Six quantum particles joined as a network of 15 bonds: bounds from springs

Six distinguishable particles of mass 1, except that number 6 has mass 10, move in the three-dimensional continuum at zero total momentum. They are bonded along 12, 13, 14, 15, 16, 23, 24, 25, 26, 34, 35, 36, 45, 46, 56, and H = Σpᵢ²/2mᵢ + Σ_bonds v(r), with ħ = 1. Bound the ground-state energy E for v = ln r and v = r.

Bounds are rounded outwards (lower ones down, upper ones up), and the constants in their formulas in the safe direction. Percentages come from the printed numbers.

If the kinetic energy is at least Σap², with each p conjugate to its bond, then E is at least the sum of the lowest levels e(a) of ap² + v. The naive split divides each particle's 1/2m equally among its bonds. Any springs kr²/2 on the bonds give a split that wastes nothing: if their ground state has ⟨r²⟩ = (3/2)D on a bond, then a = kD²/2 and p = Σₗ⟨rₗ·r⟩pₗ/⟨r²⟩ (optimized Hall–Post). In the tables D, a and e are rounded down in turn, and sums count each bond of a row. For k = 1 the normal modes' z = ω² solve (2z − 3)(z − 6)⁴ = 0, and are 1.50, 6, 6, 6, 6, so Σω = ΣD ≈ 11.02.
bonds | naive a | D | a
12, 13, 14, 15, 23, 24, 25, 34, 35, 45 | 1/10 + 1/10 = 1/5 | 0.81649 | 0.33332
16, 26, 36, 46, 56 | 1/10 + 1/100 = 11/100 | 0.57154 | 0.16332

For v = ln r, scaling gives e(a) ≥ 1.04433 + (ln a)/2. The best springs obey k ∝ 1/D, solved by iteration (0.06 s) and rounded.
bond | naive e | e at k = 1 | tuned k | D | a | e
12 (×10) | 0.2396 | 0.4950 | 0.65 | 0.97014 | 0.30588 | 0.4520
16 (×5) | −0.0594 | 0.1383 | 1 | 0.63300 | 0.20034 | 0.2404
Summing over bonds gives E ≥ 2.0990 (naive), 5.6415 (k = 1) and 5.7220 (tuned k). Parabolas α + 1.11 kr²/2 that touch v lie above it, so envelope theory gives Σα + (3/2)Σω ≤ −6.1287 + 14.2065 × √1.11, and E ≤ 8.8388. A Gaussian with variances sD has ⟨H⟩ ≤ 3.5517/s + 7.5 ln s + 4.1776, so E ≤ 6.0716 at s = 0.474. Write it as exp(−ρ²/4s). Any function of this hyperradius ρ sees at most −0.94712∇² + 15 ln ρ − 15.621 in 15 dimensions, the operator that reproduces those terms, so E ≤ 5.9899. A sum of 50 Gaussians reaches 5.9101 (11 s).
Thus 5.7220 ≤ E ≤ 5.9101. Relative to ⟨T⟩ = 7.5, the three splits fall short by 51%, 3.6% and 2.5%, and the envelope misses by 39%. Tuning the springs closes 30% of the gap left at k = 1.

For v = r, scaling gives e(a) ≥ 2.3381 a^(1/3). The best springs obey k ∝ 1/√D, solved by iteration (0.04 s) and rounded.
bond | naive e | e at k = 1 | tuned k | D | a | e
12 (×10) | 1.367 | 1.62112 | 0.82 | 0.88561 | 0.32156 | 1.60183
16 (×5) | 1.120 | 1.27803 | 1 | 0.59919 | 0.17951 | 1.31894
Summing over bonds gives E ≥ 19.270 (naive), 22.60135 (k = 1) and 22.61300 (tuned k). Parabolas α + 1.08 kr²/2 that touch v lie above it, so envelope theory gives Σα + (3/2)Σω ≤ 7.961 + 15.388 × √1.08, and E ≤ 23.953. A Gaussian with variances sD has ⟨H⟩ ≤ 3.84676/s + 21.1936 √s, so E ≤ 22.678 at s = 0.509. Functions of its hyperradius see at most −1.02581∇² + 5.56407 ρ in 15 dimensions, so E ≤ 22.662. A sum of 50 Gaussians reaches 22.647 (15 s).
Thus 22.61300 ≤ E ≤ 22.647. Relative to the best upper bound, the three splits fall short by 15%, 0.20% and 0.15%, and the envelope misses by 5.8%. Tuning the springs closes 26% of the gap left at k = 1.